An electron around a charged core in a spherical shell with a Robin wall: local-energy bounds

In effective atomic units, H = −½∇² − 1/r acts in the 3D continuum region 2 < r < 4, with ∂ψ/∂r = −½ψ at r = 2 and ψ = 0 at r = 4. Bound E, the lowest level with ℓ = 0, from both sides. Levels are counted within that sector.

Bounds, including intermediate ones, are rounded outwards (lower ones down, upper ones up). Gaps and shortfalls come from the printed numbers.

Since −1/r ≥ −0.5, and the lowest level without it is at least 0.3084, E ≥ −0.1916.

Put r = 2 + 2x and write the radial function as f(x)/r. On 0 < x < 1,
  Hf = [−(1 + x)f″ − 4f]/(8 + 8x).
The boundary conditions are f′(0) = 0 and f(1) = 0. If f > 0 inside, E lies between the extremes of the local energy e = Hf/f (Barta). For e to stay finite, f needs f″(1) = 0.

For f = a₀ + a₁x + a₂x² + a₃x³ that means a₁ = 0, a₀ + a₁ + a₂ + a₃ = 0 and a₂ + 3a₃ = 0, so f = 2 − 3x² + x³ = (1 − x)(2 + 2x − x²). Then e = (−1 − x + 2x²)/(8 + 16x + 4x² − 4x³), which is least at x = 0 and greatest at x = 1, so −0.125 ≤ E ≤ 0.

Degree 4 allows:
  f = (1 − x)(7 + 7x − 5x² + x³) = 7 − 12x² + 6x³ − x⁴,
  f′ = −24x + 18x² − 4x³,
  f″ = −24 + 36x − 12x²,
  (8 + 8x)·Hf = −4 − 12x + 24x² − 12x³ + 4x⁴,
  e = (−1 − 4x + 2x² − x³)/(14 + 28x + 4x² − 8x³ + 2x⁴).
Expand both polynomials in x^j(1 − x)^(4 − j):
j | numerator | denominator | ratio
0 | −1 | 14 | −0.0714
1 | −8 | 84 | −0.0952
2 | −16 | 172 | −0.0930
3 | −13 | 140 | −0.0929
4 | −4 | 40 | −0.1000
The denominators are positive, so f has no other zero and e is a weighted mean of the ratios. Rows 4 and 0 prove −0.1000 ≤ E ≤ −0.0714.

Degree 8 does better:
  f = (1 − x)(314 + 314x − 204x² + 6x³ + 39x⁴ − 23x⁵ + 7x⁶ − x⁷) = 314 − 518x² + 210x³ + 33x⁴ − 62x⁵ + 30x⁶ − 8x⁷ + x⁸,
  f′ = −1036x + 630x² + 132x³ − 310x⁴ + 180x⁵ − 56x⁶ + 8x⁷,
  f″ = −1036 + 1260x + 396x² − 1240x³ + 900x⁴ − 336x⁵ + 56x⁶,
  (8 + 8x)·Hf = −220 − 224x + 416x² + 4x³ + 208x⁴ − 316x⁵ + 160x⁶ − 24x⁷ − 4x⁸,
  e = (−55 − 111x − 7x² − 6x³ + 46x⁴ − 33x⁵ + 7x⁶ + x⁷)/(628 + 1256x + 220x² − 396x³ + 90x⁴ + 32x⁵ − 32x⁶ + 12x⁷ − 2x⁸).
Expand both polynomials in x^j(1 − x)^(8 − j):
j | numerator | denominator | ratio
0 | −55 | 628 | −0.087580
1 | −551 | 6280 | −0.087739
2 | −2324 | 26596 | −0.087382
3 | −5459 | 62468 | −0.087389
4 | −7824 | 89330 | −0.087585
5 | −7014 | 79960 | −0.087719
6 | −3852 | 43904 | −0.087737
7 | −1189 | 13560 | −0.087684
8 | −158 | 1808 | −0.087389
Rows 1 and 2, rounded outwards, prove −0.087739 ≤ E ≤ −0.087381. Subdivision sharpens that to −0.087666 ≤ E ≤ −0.087389, with e least near x = 0.71.

The next level in the sector is Δ ≈ 2.51 higher. Polynomials fitted to flatten e about a numerical solution's energy, checked exactly, give:
degree | lower | upper | gap/Δ | seconds
5 | −0.0895 | −0.0846 | 0.0020 | 0.007
7 | −0.08763 | −0.08750 | 5.2e-5 | 0.01
9 | −0.0875704 | −0.0875678 | 1.0e-6 | 0.02
11 | −0.087569156 | −0.087569093 | 2.5e-8 | 0.02

At E ≈ −0.08757 the eigenfunction's series begins 1 − 1.65x² + 0.667x³ + 0.120x⁴ − 0.240x⁵, and f/314 begins 1 − 1.65x² + 0.669x³ + 0.105x⁴ − 0.197x⁵. The printed f of degree 8 has ⟨r⟩ ≈ 2.576, against 2.576 for the eigenfunction (both uncertified). Its bounds are 1.1e-4 Δ apart, while its mean energy agrees with E to 1e-8 Δ. The comparison bound falls short of the best upper bound by 0.041 Δ (potential's minimum).

Local-energy bounds on the same level as the outer wall moves:
outer wall's r | lower | upper
3.4 | 0.2095 | 0.2096
3.8 | −0.0227 | −0.0226
4 | −0.0876 | −0.0875
4.6 | −0.1939 | −0.1938
The level crosses zero between r = 3.4 and 3.8.